Stability against breakup of charges (−2, −3, +2, +3) of masses (3, 3, 1.5, 1)

Four point charges move in continuous three-dimensional space, with H = Σ pᵢ²/2mᵢ + Σᵢ<ⱼ qᵢqⱼ/rᵢⱼ and ħ = 1. Particles 1 to 4 have charges −2, −3, +2, +3 and masses 3, 3, 1.5, 1. E is the bottom of the spectrum, at zero total momentum. Labels such as 13 name groups of particles. Is there a bound state, and by how much?

All bounds are rounded outwards (lower ones down, upper ones up), with T and the required −V rounded up. Percentages come from the printed numbers and, except the first trial function's, are rounded down.

By the HVZ theorem the continuum starts at the lowest breakup into two fragments. A trial energy proves binding only against lower bounds on those. A fragment with no attraction counts as 0, and a pair with attraction −g/r and ν = 1/mᵢ + 1/mⱼ has −g²/(2ν). Triples are bounded below by a verified local energy (Barta) or by their pairs. Upper bounds come from Gaussians or from their own breakups. Rounded outwards:
13: g = 4, ν = 1, energy −8
14: g = 6, ν = 4/3, energy −13.5
23: g = 6, ν = 1, energy −18
24: g = 9, ν = 4/3, energy −30.375
123: [−18.024, −18.000], not shown to be below its pair 23
124: [−30.422, −30.375], not shown to be below its pair 24
134: [−13.523, −13.500], not shown to be below its pair 14
234: [−30.446, −30.375], not shown to be below its pair 24

The breakups are:
fragments | their charges | energy
13 + 24 | 0, 0 | −38.375
14 + 23 | +1, −1 | −31.5
234 + 1 | +2, −2 | [−30.446, −30.375]
124 + 3 | −2, +2 | [−30.422, −30.375]
123 + 4 | −3, +3 | [−18.024, −18.000]
134 + 2 | +3, −3 | [−13.523, −13.500]
12 + 34 | −5, +5 | 0
The lowest is 13 + 24.

A first trial function is exp(−Σ aᵢⱼrᵢⱼ²), with a₁₃ = 4.5, a₁₄ = 0.039, a₂₃ = 0.069, a₂₄ = 13 and the rest zero. Its kinetic energy is (3/2)Σaν ≈ (3/2)(4.5 × 1 + 0.039 × 4/3 + 0.069 × 1 + 13 × 4/3) ≈ 32.9. Each ⟨1/r⟩ is √(8/(πΩ)), where Ω is the pair's resistance in a network of conductances aᵢⱼ: Ω₁₂ = 9.360, Ω₁₃ = 0.2210, Ω₁₄ = 9.380, Ω₂₃ = 9.298, Ω₂₄ = 0.07678, Ω₃₄ = 9.320. The potential energy is 6 × 0.5216 − 4 × 3.394 − 6 × 0.5210 − 6 × 0.5233 − 9 × 5.759 + 6 × 0.5227 ≈ −65.4. The total, about −32.5, is 15% short of −38.375.

Sums of such Gaussians, with every aᵢⱼ locally optimized as a random search adds terms, under a growing cap on their widths, give in ball arithmetic the upper bounds U. Margins are relative, and rounded down.
Gaussians | U | margin below −38.375 | seconds
1 | −32.5 | −15.4% | 0.07
3 | −37.1 | −3.33% | 0.2
8 | −38.2 | −0.457% | 0.6
20 | −38.365 | −0.0261% | 1.3
60 | −38.751 | 0.979% | 3.0
200 | −38.786 | 1.07% | 12

U first passes −38.375 with 60 Gaussians. The system is bound, by at least 0.411. A separate splitting of H into triples gives E ≥ −42.67, so the binding energy is at most 4.30.

In the last trial state (⟨1/r⟩ is rounded so as to raise the energy, and ⟨r⟩ is uncertified):
pairs | qᵢqⱼ | ⟨1/r⟩ | ⟨r⟩ | ⟨r⟩ of the pair alone
12 | +6 | 2.2271 | 0.621 | –
13 | −4 | 3.6940 | 0.399 | 0.375
14 | −6 | 2.6212 | 0.613 | 0.333
23 | −6 | 3.0150 | 0.590 | 0.250
24 | −9 | 6.1792 | 0.251 | 0.222
34 | +6 | 2.2119 | 0.649 | –
Its potential energy is thus V ≤ −77.572, and its kinetic energy is found to be T ≤ 9.1254/m₁ + 24.023/m₂ + 10.043/m₃ + 21.043/m₄. For other masses the same state, best dilated, gives E ≤ −V²/(4T). That proves binding if it's below each breakup whose fragments don't have opposite charges, since a 1/r tail binds any that do. For example:
change | T | E ≤ | those breakups ≥ | verdict
m₁ × 0.8 | 39.549 | −38.03 | −37.76 (13 + 24) | bound
m₁ × 1.25 | 38.180 | −39.40 | −38.95 (13 + 24) | bound
m₂ × 0.8 | 40.790 | −36.88 | −36.59 (13 + 24) | bound
m₂ × 1.25 | 37.187 | −40.45 | −39.98 (13 + 24) | bound
m₃ × 0.8 | 40.462 | −37.17 | −37.24 (13 + 24) | undecided
m₃ × 1.25 | 37.449 | −40.17 | −39.61 (13 + 24) | bound
m₄ × 0.8 | 44.049 | −34.15 | −33.58 (13 + 24) | bound
m₄ × 1.25 | 34.580 | −43.50 | −43.74 (13 + 24) | undecided
At the original masses it's enough that −V ≥ 77.162 > √(4 × 38.788 × 38.375). The repulsions add up to at most 26.64 and can only raise thresholds, so they could all be 1.5% stronger.

Suppose that only one level of the trial state's symmetry lay below ρ = −38.375, which isn't proved. With the state's variance of 61.3 and ρ − U ≥ 0.411, Temple's inequality would give E ≥ −38.7868 − 61.3/0.411 ≥ −188, no better than −42.67. A further calculation, which weights the residual by the inverse kinetic energy (Lehmann and Goerisch), would give −39.059. Without the hypothesis, this shows only that some level lies between that value and ρ.